Partition function of an Ising spin glass on a small-world ring

Spins σ = ±1 on sites a to h have H = −ΣJσσ′ over 13 bonds.
J = 1: ab, bg, cd, cg, de, ef
J = −1: ae, af, ah, bc, fg, fh, gh
Bound ln Z at kT = 2.

Bounds are rounded outwards (lower ones down, upper ones up), and the gaps between them come from the printed numbers.

As a trial state, keep only the tree ab, ae, af, bg, cd, de, gh. Correlations multiply along it, with t = tanh(1/2) = 0.4621, so the other bonds' J⟨σσ⟩ are: ah via bg, t³; bc via aed, t⁴; cg via deab, −t⁵; ef via a, t²; fg via ab, t³; fh via abg, −t⁴. Gibbs–Bogoliubov adds (t² + 2t³ − t⁵)/T to 8 ln 2 + 7 ln cosh(1/2), so ln Z ≥ 6.580. Retuning the tree's correlations gives 6.700, with af moving most, to −0.75.

If a random tree contains each bond with probability ρ, then H is the mean of tree models with couplings J/ρ, and convexity bounds ln Z from above. With the two trees
ae, ah, bg, cg, de, fg, fh
ab, af, bc, cd, ef, fh, gh
equally likely, ln Z ≤ 8 ln 2 + 6 ln cosh(1) + ln cosh(1/2) ≤ 8.268. Over all 548 spanning trees, ρ is the effective resistance: it runs from 115/274 on af to 193/274 on cd. That gives 8.238.

Any n sites can hold Σρ ≤ n − 1, and within that limit the best ρ evens out |J|/ρ. The densest part is the whole graph, with Σ|J| = 13 for seven tree bonds. So ln Z ≤ 8 ln 2 + 7 ln cosh(13/14) ≤ 8.209, whatever the signs.

Splitting Z by the relative signs of some spins merges them into one, which feels the sum of their fields. Each line bounds one branch's ln Z with its own best ρ, after any constant ΣJσσ′/T among the merged spins.
f = h: field −2a + e − 2g; −1/2 + 7 ln 2 + 6 ln cosh(1) ≤ 6.9548
f = −h: field e; 1/2 + 7 ln 2 + 2 ln cosh(3/4) + 3 ln cosh(2/3) + ln cosh(1/2) ≤ 6.6112
f = h = a: field b − 2g; −3/2 + 6 ln 2 + 3 ln cosh(1) + 2 ln cosh(1/2) ≤ 4.2005
f = h = −a: field −b + 2e − 2g; 1/2 + 6 ln 2 + 5 ln cosh(1) ≤ 6.8278
f = −h = a: field b; 1/2 + 6 ln 2 + 2 ln cosh(3/4) + 3 ln cosh(1/2) ≤ 5.5358
f = −h = −a: field −b + 2e; 1/2 + 6 ln 2 + ln cosh(1) + 4 ln cosh(3/4) ≤ 6.1258
f = h = a = c: field d − g; −3/2 + 5 ln 2 + 4 ln cosh(1/2) ≤ 2.4462
f = h = a = −c: field 2b − d − 3g; −3/2 + 5 ln 2 + 2 ln cosh(3/2) + 2 ln cosh(1/2) ≤ 3.9169
f = h = −a = c: field −2b + d + 2e − g; 1/2 + 5 ln 2 + 4 ln cosh(1) ≤ 5.7009
f = h = −a = −c: field −d + 2e − 3g; 1/2 + 5 ln 2 + ln cosh(3/2) + 2 ln cosh(1) + ln cosh(1/2) ≤ 5.8089
f = −h = a = c: field d + g; 1/2 + 5 ln 2 + 4 ln cosh(1/2) ≤ 4.4462
f = −h = a = −c: field 2b − d − g; 1/2 + 5 ln 2 + 2 ln cosh(1) + 2 ln cosh(1/2) ≤ 5.0736
f = −h = −a = c: field −2b + d + 2e + g; 1/2 + 5 ln 2 + 4 ln cosh(1) ≤ 5.7009
f = −h = −a = −c: field −d + 2e − g; 1/2 + 5 ln 2 + 2 ln cosh(1) + 2 ln cosh(1/2) ≤ 5.0736
The table sums Z over these branches and those of further splits, giving each its own retuned tree for the lower bound. The spins are picked greedily for the upper bound, in an untimed search. Gaps are relative to ln Z − 8 ln 2, which by enumeration is 1.407.
spins merged | ln Z ≥ | ln Z ≤ | gap | time
fh | 6.818 | 7.491 | 48% | 0.06 s
fha | 6.846 | 7.439 | 42% | 0.1 s
fhac | 6.901 | 7.243 | 24% | 0.1 s
fhacb | 6.924 | 7.106 | 13% | 0.1 s

Of four rings of 3 bonds, afh, bcg and fgh are frustrated; of four rings of 4 bonds, aefh is frustrated. Enumeration gives the levels −9 (×2), −7 (×8), −5 (×22), −3 (×44), … and ln Z = 6.952. Bethe's choice ρ = 1 gives 7.107, which the bounds already show to be too high. At other temperatures, without branching, ln Z is bounded as follows.
T | tree ≥ | exact | reweighted ≤
8 | 5.60 | 5.64 | 5.74
4 | 5.79 | 5.92 | 6.28
1 | 10.18 | 10.29 | 13.87
1/2 | 18.76 | 18.77 | 26.70